Certifying the spin gap of a C₁₁H₁₁ anion with one pentagon in the Hubbard model

The neutral parent is C₁₁H₁₁, with the SMILES [CH2]C(=C)C=C1C(=C)C=CC1=C. Its 11 carbons, numbered in that order, have one π orbital each, and the 11 bonds are 1–2–3, 4–5–6–7, 8–9–10–11, 2–4, 5–10 and 6–8. The Hamiltonian is H = −t Σ hᵢⱼ + U Σ nᵢ↑nᵢ↓, where hᵢⱼ = Σσ (c†ᵢσ cⱼσ + h.c.) hops along a bond. Here t = 1 and U = 6, so energies are in units of t.

For 12 π electrons in this finite lattice model, E(S) is the lowest energy with total spin S. Which spin lies lowest, and by how much?

Bounds are rounded outwards (lower ones down, upper ones up). Gaps and ratios come from the rounded numbers.

The Hückel levels are −2.334, −1.745, −1.247, −0.878, −0.330, 0, 0.445, 0.476, 1.643, 1.802 and 2.169, so 12 free electrons close a shell below a gap of 0.445. Atom by atom, the frontier orbitals are (0.71, 0, −0.71, 0, 0, 0, 0, 0, 0, 0, 0) at 0 and (0, 0, 0, 0, 0, 0.23, −0.52, 0.42, −0.42, −0.23, 0.52) at 0.445. The table has the first four of the six possible spins.

S | multiplets | free electrons | E(S) ≤ (Lanczos vector)
0 | 60,984 | −13.07 | 0.0994
1 | 98,010 | −12.62 | 0.0705
2 | 45,375 | −11.82 | 0.2040
3 | 8,470 | −9.30 | 1.3290

The trial states suggest Δ = E(0) − E(1) ≈ 0.0289, but a positive lower bound on Δ needs a lower bound on E(0) above 0.0705. We minimize ⟨H⟩ over moments for which ⟨A†B⟩ is a positive semidefinite matrix, and verify the dual solution in interval arithmetic. The sector enters as ⟨A†Z⟩ = 0 for Z = Σnᵢ − 12 and the total Sᶻ − S and S⁺, which annihilate a multiplet's top state. Moments are averaged over the four permutations of the atoms that preserve H. Rung 0 draws A and B from 1, cᵢσ, nᵢ, nᵢ↑nᵢ↓, cᵢ↑cᵢ↓ and the spins Sᵢ, and each later rung adds a family, all together with adjoints, spin-rotated images and i ↔ j.

rung | added | moments | seconds | E(0) ≥ | E(1) ≥ | Δ ≥ | Δ ≤
0 | – | 206 and 373 | 0.5 | −7.0633 | −6.6225 | −7.1338 | 6.7219
1 | nᵢ↓cᵢ↑ on the 11 atoms | 286 and 533 | 0.6 | −1.5360 | −1.4041 | −1.6065 | 1.5035
2 | Sᶻᵢcⱼ↑ + S⁻ᵢcⱼ↓ on the 11 bonds | 557 and 1098 | 2.6 | −0.7259 | −0.6519 | −0.7964 | 0.7513
3 | Sᶻᵢcₖ↑ + S⁻ᵢcₖ↓ on the 15 pairs i, k two bonds apart | 1142 and 2410 | 14 | −0.4856 | −0.4471 | −0.5561 | 0.5465
4 | nᵢcⱼ↑ on the 11 bonds | 1714 and 3595 | 42 | −0.3872 | −0.3354 | −0.4577 | 0.4348
5 | three-site density matrices, ρ ⪰ 0 on the 15 connected triples | 2069 and 4445 | 72 | −0.2669 | −0.2276 | −0.3374 | 0.3270

No rung proves Δ > 0: the last leaves 0.3663 between the bounds on E(0), which is 13 times the expected gap. The differences of each rung's two lower bounds, −0.1319, −0.0740, −0.0385, −0.0518 and −0.0393 from rung 1 on, are only estimates, and rungs 1, 2, 3, 4 and 5 have the sign opposite to the trial states'.

Fixing Sᶻ = 0 alone could never prove this order, since the triplet has such a component too. At rung 2 the bound with no condition on the spin is −0.7311, against −0.7259 for S = 0.

Some uncertified moments at rung 5, beside the symmetry-averaged trial states', are:

moment | S = 0, optimum | S = 0, trial | S = 1, optimum | S = 1, trial
⟨Sᶻ₁⟩ | 0.000 | 0.000 | 0.317 | 0.391
⟨Sᶻ₂⟩ | 0.000 | 0.000 | −0.107 | −0.169
⟨Sᶻ₄⟩ | 0.000 | 0.000 | 0.131 | 0.273
⟨Sᶻ₅⟩ | 0.000 | 0.000 | 0.019 | 0.014
⟨Sᶻ₆⟩ | 0.000 | 0.000 | −0.006 | 0.008
⟨Sᶻ₇⟩ | 0.000 | 0.000 | 0.138 | 0.036
⟨Sᶻ₈⟩ | 0.000 | 0.000 | 0.030 | 0.006
⟨h₁₂⟩ | 0.764 | 0.761 | 0.750 | 0.743
⟨h₂₄⟩ | 0.786 | 0.681 | 0.789 | 0.784
⟨h₄₅⟩ | 0.894 | 0.792 | 0.865 | 0.750
⟨h₅₆⟩ | 0.798 | 0.794 | 0.817 | 0.841
⟨h₆₇⟩ | 0.846 | 0.699 | 0.817 | 0.807
⟨h₆₈⟩ | 0.826 | 0.910 | 0.835 | 0.741
⟨h₈₉⟩ | 0.996 | 0.999 | 0.987 | 1.017
electrons per orbital at −0.330 | 1.473 | 1.320 | 1.402 | 1.377
electrons per orbital at 0.000 | 1.032 | 1.000 | 1.012 | 1.000
electrons per orbital at 0.445 | 0.738 | 1.048 | 0.761 | 0.703
electrons per orbital at 0.476 | 0.800 | 0.753 | 0.860 | 1.043

For other values of U the first rungs give these lower bounds on Δ.

U | E(1) ≤ | E(0) ≤ | difference | rung 1 | rung 2 | rung 3
1 | −9.719 | −9.929 | −0.210 | −0.514 | −0.312 | −0.256
2 | −7.229 | −7.244 | −0.015 | −0.837 | −0.421 | −0.282
4 | −3.168 | −3.145 | 0.023 | −1.338 | −0.665 | −0.453
8 | 2.847 | 2.878 | 0.031 | −1.741 | −0.852 | −0.600
16 | 12.201 | 12.226 | 0.025 | −1.877 | −0.873 | −0.612